Second-order perturbation theory made rigorous: a lower bound on the ²S energy of Pd³⁹⁺

In Pd³⁹⁺, N = 7 electrons move around a fixed nucleus of charge Z = 46. In atomic units their nonrelativistic Hamiltonian is H = Σ h_i + Σ 1/r_ij, with h = −½∇² − Z/r and the second sum over the 21 pairs. We bound E, the lowest energy with total spin S = 1/2, orbital angular momentum L = 0 and even parity, in the continuum and not just in a basis set. H conserves those and the z components of S and L, so we fix them all. States and levels of H always mean those of this sector. Working is shown rounded, but the final bounds have been verified in interval arithmetic from the exact integrals. Bounds on E are rounded outwards, and the windows between them come from the printed numbers. Some other working uses unrounded values, so its last digits may not match, and a number printed as zero may only be small.

Shells and pairs
The levels of h are −Z²/2n², which is −1058 for the K shell (1s) and −264.5 for the L shell (2s and 2p). Call everything orthogonal to them external, or X. There h ≥ −Z²/18 = −117.6. The lowest occupation of the shells is K²L⁵, with a one-electron energy of −(13/8)Z² = −3438.5. Its only ²S term comes from the configuration 1s² 2s 2p⁴. Call it Φ. Here are the hydrogenic pair states ψ, with the mean number of pairs that Φ has in each. The last column is the squared norm of the part of ψ/r₁₂ in which both electrons are external.
pair | number | ⟨r₁₂⟩ | ⟨1/r₁₂⟩ | both external
1s² ¹S | 1 | 0.04755 | 28.75 | 405
1s2s ¹S | 1/2 | 0.1341 | 10.66 | 76.9
1s2s ³S | 3/2 | 0.1361 | 8.645 | 2.09
1s2p ¹P° | 2 | 0.1110 | 11.95 | 40.0
1s2p ³P° | 6 | 0.1170 | 10.38 | 9.27
2s² ¹S | 0 | 0.1840 | 6.918 | –
2s2p ¹P° | 1 | 0.1462 | 8.805 | 27.1
2s2p ³P° | 3 | 0.1936 | 6.109 | 3.37
2p² ¹S | 4/3 | 0.1485 | 9.973 | 69.4
2p² ³P | 3 | 0.1569 | 7.547 | 7.63
2p² ¹D | 5/3 | 0.1536 | 8.517 | 27.2
The pairs 2s² ¹S and 2p² ¹S have the same symmetry. The element between them is 0.04104 for r₁₂.

The upper bound
Summed over the pairs, the repulsion is 28.75 + (1/2)·10.66 + (3/2)·8.645 + 2·11.95 + 6·10.38 + 8.805 + 3·6.109 + (4/3)·9.973 + 3·7.547 + (5/3)·8.517 = 210.5, so the hydrogenic state has the energy −3228.0. With Z − q in place of Z in its orbitals, it has −(13/8)(Z² − q²) + 4.577(Z − q). That is least at q = 1.41, and gives E ≤ −3231.1. Hydrogenic orbitals with the separate charges 45.6 for 1s, 44.2 for 2s and 43 for 2p, made orthogonal in order of n, give E ≤ −3233.3.

Floors under the other states
Bazley's inequality says that 1/r₁₂ ≥ Π(Π r₁₂ Π)⁻¹Π for any projector Π on pair states. For each pair we may choose Π according to where the other electrons are, since that commutes with everything that acts on the pair. Take Π to project on the KK, KL or LL pair states, whichever makes the number of K electrons 2. The resulting Hamiltonian conserves the occupation of the shells. With two K electrons, each pair within the K and L shells keeps a repulsion of 1/⟨r₁₂⟩. The exception is 2s² ¹S with 2p² ¹S, whose 2 × 2 matrix has to be inverted. That gives them 5.791 and 7.175, with −1.600 between them. All other pairs keep nothing.

In K²L⁴X, the K and L electrons must have spin 0 or 1. Of such terms, 1s² 2s² 2p² with 1s² 2p⁴ ³P keeps the least repulsion, 21.03 + 7.455 + 3·7.346 + 9.005 + 3·8.548 + 5.791 + 6.839 + 3·5.165 + 6.372 = 119.7 in 1s² 2s² 2p², likewise 129.1 in 1s² 2p⁴, and −0.9 between them. The lower eigenvalue of that matrix is 119.6. In the same way, each other occupation that occurs in the sector has a floor under its energy.
occupation | one-electron energy ≥ | lowest term | repulsion kept | floor
K²L⁴X | −3291.6 | 1s² 2s² 2p² with 1s² 2p⁴ ³P | 119.6 | −3172.0
K²L³X² | −3144.6 | 1s² 2s² 2p with 1s² 2p³ ²P° | 84.6 | −3060.0
KL⁶ | −2645.0 | – | 0 | −2645.0
KL⁵X | −2498.1 | – | 0 | −2498.1
KL⁴X² | −2351.1 | – | 0 | −2351.1
L⁷ | −1851.5 | – | 0 | −1851.5
L⁶X | −1704.6 | – | 0 | −1704.6
L⁵X² | −1557.6 | – | 0 | −1557.6
Of the remaining occupations that symmetry doesn't rule out, K²L²X³ has the lowest floor, −2941.7.
Φ itself keeps a repulsion of 166.9, for an energy of −3271.6. So far, then, E ≥ −3271.6.

Treating Φ exactly
We needn't give up any repulsion in Φ. Let μ = ⟨Φ|H|Φ⟩ = −3228.0, and let R = (H − μ)Φ be the residual. Divide the states orthogonal to Φ into parts, such that H is at least the operator that equals μ + g_c on part c, and let w_c be the squared norm of R in that part. For a state aΦ + Σ χ_c, completing the square in each χ_c gives
⟨H − μ + x⟩ ≥ x|a|² + Σ [2 Re(a⟨χ_c|R⟩) + (x + g_c)|χ_c|²] ≥ [x − Σ w_c/(x + g_c)]|a|².
So E ≥ μ − x whenever every x + g_c is positive and x ≥ Σ w_c/(x + g_c). This is the Feshbach–Schur, or Löwdin, bound. Each gap g_c is a floor less μ.

Since Φ is an eigenstate of Σ h_i, R is just the part of (Σ 1/r_ij)Φ that is orthogonal to Φ. Its weight in K²L³X² is 27.1 + 3·3.37 + (4/3)·69.4 + 3·7.63 + (5/3)·27.2 = 198. Its weight in K²L⁴X can be estimated from the spherical mean Y(r) of the potential that an outer electron feels from the others. The external part of Y times its orbital has a squared norm of ⟨Y²⟩ less the part within K and L, which is 2822 − 2510 = 311 for 2s and 3307 − 3010 = 297 for 2p. That adds up to 1500 over the outer electrons, and with exchange and the other moves it is 1277. Its whole squared norm is the variance σ² = 2324, and the lowest gap is g = 56.0. Temple's inequality would give x = σ²/g = 41.5. Our inequality with a single part needs x(x + 56.0) = 2324, or x = 27.8. But not all of R lies at the lowest floor. With one part for each occupation, x = 18.9:
part | weight w | gap g | w/(x + g)
K²L⁴X | 1277 | 56.0 | 17.0
K²L³X² | 198 | 168.0 | 1.1
KL⁶ | 53.9 | 583.0 | 0.1
KL⁵X | 201 | 729.9 | 0.3
KL⁴X² | 177 | 876.9 | 0.2
L⁷ | 1.85 | 1376 | 0.0
L⁶X | 10.5 | 1523 | 0.0
L⁵X² | 405 | 1670 | 0.2

Step 1
We can divide a part further by the hydrogenic shell n of its external electrons, counting the continuum as n = ∞. Beyond shell n, each has h ≥ −Z²/2(n + 1)². At each step we try separating the next shell wherever we can, as far as n = 4 for one external electron and n = 3 for two.

Fixing the angular momentum l of a lone external electron fixes the parity of the others and limits their L, which can rule out their lowest term. In each part of K²L⁴X that isn't yet divided by l, we try separating the l with the most weight among those that would raise the floor.

The Hamiltonian H′ behind the floors discards D = H − H′ ≥ 0, whose mean in Φ is Δ = 210.5 − 166.9 = 43.6. With P = |Φ⟩⟨Φ|, our bound amounts to dropping (1 − P)D(1 − P). If we drop (1 − τP)D(1 − τP) instead, R is multiplied by τ, and Φ loses (1 − τ)²Δ. Writing s = Σ w_c/(x + g_c), the condition becomes x ≥ (1 − τ)²Δ + τ²s, which at the best τ is x ≥ sΔ/(s + Δ).

Of the seven divisions that we try, we list the best two.
try | x falls by
separate n = 3 in K²L⁴X | 3.9
separate l = 1 in K²L⁴X | 0.6
use the discarded repulsion | 5.1
So we use the discarded repulsion. Then x = 13.8, with s = 20.2.

Step 2
Of the seven divisions that we try, we list the best three.
try | x falls by
separate n = 3 in K²L⁴X | 2.3
separate l = 1 in K²L⁴X | 0.4
separate n = 3 in K²L³X² | 0.1
So we separate n = 3 in K²L⁴X. Then x = 11.5, with:
part | weight w | gap g | w/(x + g)
K²L⁴X with n = 3 for X | 456 | 56.0 | 6.8
K²L⁴X with n ≥ 4 for X | 821 | 107.4 | 6.9

Step 3
The floors don't need any repulsion in Φ. So where Π would put a pair's electron back in the L shell to make K²L⁵, we can instead project on pairs with that electron in shell n = 3. The largest eigenvalue of r₁₂ is under 13.62/Z with a K partner and 16.81/Z with an L partner, so that shell's floor in K²L⁴X rises by 46(2/13.62 + 4/16.81) = 17.7. But Φ then keeps only its KK repulsion, so Δ grows to 189.5.

Of the eight divisions that we try, we list the best three.
try | x falls by
separate l = 1 in K²L⁴X with n = 3 for X | 0.2
separate n = 4 in K²L⁴X | 0.5
separate n = 3 in K²L³X² | 0.2
let the n = 3 electron of K²L⁴X feel the repulsion | −1.5
So we separate n = 4 in K²L⁴X. Then x = 11.0, with:
part | weight w | gap g | w/(x + g)
K²L⁴X with n = 4 for X | 127 | 107.4 | 1.1
K²L⁴X with n ≥ 5 for X | 694 | 131.2 | 4.9

Step 4
Of the eight divisions that we try, we list the best three.
try | x falls by
separate l = 1 in K²L⁴X with n = 3 for X | 0.2
separate l = 1 in K²L⁴X with n ≥ 5 for X | 0.1
separate n = 3 in K²L³X² | 0.2
let the n = 3 electron of K²L⁴X feel the repulsion | −1.3
We keep a try only if it lowers x by at least 0.2, before rounding. Here none does, so we stop.

The proof
Take x = 11.0. The lowest gap of any state is 56.0, so every x + g_c is positive, and Σ w_c/(x + g_c) = 456.14/66.999 + 126.63/118.43 + 694.36/142.23 + 197.99/178.96 + 53.881/593.98 + 200.53/740.92 + 177.16/887.87 + 1.8498/1387.5 + 10.534/1534.4 + 405.39/1681.4 = 14.68. With Δ = 43.58, that makes sΔ/(s + Δ) = 10.98 ≤ x. So E ≥ μ − 11.0, with μ ≥ −3228.0.

Result
−3239.0 ≤ E ≤ −3233.3. The window of 5.7 is 2.7% of the hydrogenic state's repulsion, where Bazley's inequality alone left 38.3. For comparison, we try the hydrogenic states of six other terms, each at its best q. Two come out at least 0.1 below our window, and the higher of those is 1s² 2s² 2p³ ²D°. It has a repulsion of 4.385Z, so with q = 1.35 its energy is at most −3239.7. That proves that the lowest ²S state lies at least 0.7 above the lowest ²D° state.